The vertical singlet–triplet gap of cyanuric chloride, by partitioning

Cyanuric chloride, C₃Cl₃N₃, has the SMILES Clc1nc(Cl)nc(Cl)n1, whose order numbers its heavy atoms. It is held planar, with these (y, z) in Å and their images under y → −y: Cl1 (−2.59, 1.49), C2 (−1.11, 0.64), N3 (−1.19, −0.69), C4 (0, −1.28), Cl5 (0, −2.99), N9 (0, 1.37). Ĥ is the Coulomb Hamiltonian of 12 π electrons (78 more are frozen) in 9 orbitals: π₁² π₂² π₃² π₄² π₅² π₆² of Hartree–Fock (RHF) in cc-pVDZ, and the 3 virtual π combinations closest to the STO-3G space. Its rounded integrals define a finite-basis problem, not the continuum one. Energies are in mEh, with totals counted from E(RHF) = −1655.469 Eh. The Fock levels are π₁ −683, π₂ −561, π₃ −561, π₄ −485, π₅ −442 (32% on N9), π₆ −441 (25% each on N3 and N6), π₇ 130 (31% each on C2 and C7), π₈ 132 (42% on C4) and π₉ 351. Percentages are uncertified weights of orbitals on atoms and, below, of vectors in excitations i → a of the RHF determinant (only the largest are listed). The active orbitals are then relaxed to minimize the mean energy of the two states below (CASSCF), and keep their names.

Bound G = E(triplet) − E(singlet) between the lowest states of each spin in these orbitals (labels in C₂v), from growing sets of perturbatively selected configurations. Bounds are rounded outwards. Widths are taken from the printed bounds; other table entries, intermediate steps and diagnostics use unrounded values.

As an exception, the bounds on G come from the printed bounds on the two energies. The Ritz bound U is rounded up.

Each set starts from the heaviest configuration in its spin's lowest state, as found by an untimed diagonalization. The kept configurations give a Ritz bound U, with residual r. Replacing Ĥ's block among the others by anything smaller gives a lower bound, as a small Schur complement. Two choices are a flat floor q, and a scaled diagonal U + κ(D − U), with D each configuration's mean energy. The best q and κ are found from that whole block, and proved by Cholesky factorizations. For small r, the scaled bound is usually about U − e₂/κ, where e₂ = Σr²/(D − U) is the second-order correction.

The singlet (1292 ¹A₁ states) starts from RHF's occupations. Its largest second-order terms are 5.02 (π₅ π₆ → π₇ π₈), 4.21 (π₆² → π₇²) and 4.05 (π₅² → π₈²). With a residual norm of 242.48 and q = 224, the flat bound is 114.38 − √(109.62² + 242.48²) ≈ −151.8.
kept | ms | U | ‖r‖ | q | flat bound | e₂ | κ | scaled bound | state that limits κ
1 | 630 | 4.8 | 242 | 224 | −151.8 | 62.4 | 0.32 | −128.8 | 9.2% π₁ → π₈
7 | 640 | −11.6 | 226 | 247 | −149.3 | 48.5 | 0.38 | −116.2 | 8.0% π₆ → π₇
25 | 610 | −43.3 | 171 | 271 | −130.3 | 26.0 | 0.44 | −101.0 | 3.5% π₆ → π₇
86 | 580 | −66.7 | 88.1 | 330 | −92.2 | 4.49 | 0.52 | −76.6 | 12% π₄ π₅ → π₇²
238 | 620 | −70.9 | 52.5 | 348 | −79.8 | 1.44 | 0.57 | −73.8 | 16% π₄ → π₈
581 | 1200 | −72.57 | 16.9 | 549 | −73.10 | 0.123 | 0.64 | −72.79 | 8.9% π₂ π₄ π₅ π₆ → π₇² π₈²
With 238 kept, the scaled bound is 1.1 under the uncertified −72.719, and the flat one 7.1. Plain U − e₂ is no bound: with 1 kept it gives −57.6, above that −72.719.

The triplet (1692 ³A₁ states) starts from π₆ → π₇. Left outside is a state that is 69% π₅ → π₈, too low for a useful κ. With a residual norm of 264.52 and q = 117, the flat bound is 182.11 − √(65.11² + 264.52²) ≈ −90.4.
kept | ms | U | ‖r‖ | q | flat bound | e₂ | κ | scaled bound | state that limits κ
1 | 740 | 247.3 | 265 | 117 | −90.4 | – | – | – | 69% π₅ → π₈
6 | 1600 | 207.3 | 257 | 219 | −53.7 | 91.5 | 0.03 | −47.6 | 31% π₄ → π₈
28 | 1300 | 156.3 | 218 | 254 | −27.9 | 44.2 | 0.24 | 25.1 | 27% π₄ → π₈
104 | 1400 | 118.6 | 154 | 270 | −23.6 | 18.3 | 0.36 | 54.5 | 38% π₄ → π₈
301 | 1300 | 97.5 | 72.4 | 408 | 74.3 | 3.10 | 0.54 | 90.8 | 10% π₄ π₅ π₆ → π₇ π₈²
766 | 2500 | 94.00 | 27.3 | 826 | 92.83 | 0.365 | 0.63 | 93.37 | 5.2% π₂ π₄ π₅ π₆ → π₇² π₈²
With 301 kept, the scaled bound is 2.8 under the uncertified 93.577, and the flat one 19. Plain U − e₂ is no bound: with 6 kept it gives 115.8, above that 93.577. Ignoring the signs outside the kept 301, as Gershgorin's discs do, would cut κ from 0.54 to −0.86.

Factorizations show that no other symmetry of either spin in this space falls below its bound. Row by row, with the better lower bound, G lies in [−95.2, 376.1], [−36.0, 323.5], [68.4, 257.3], [121.2, 195.2], [161.7, 171.3] and [165.94, 166.79]. The last is [4.515, 4.539] eV, with a width of 0.51% of the uncertified |G| = 166.3 mEh. In this space the singlet is lower, as row 3 is the first to show.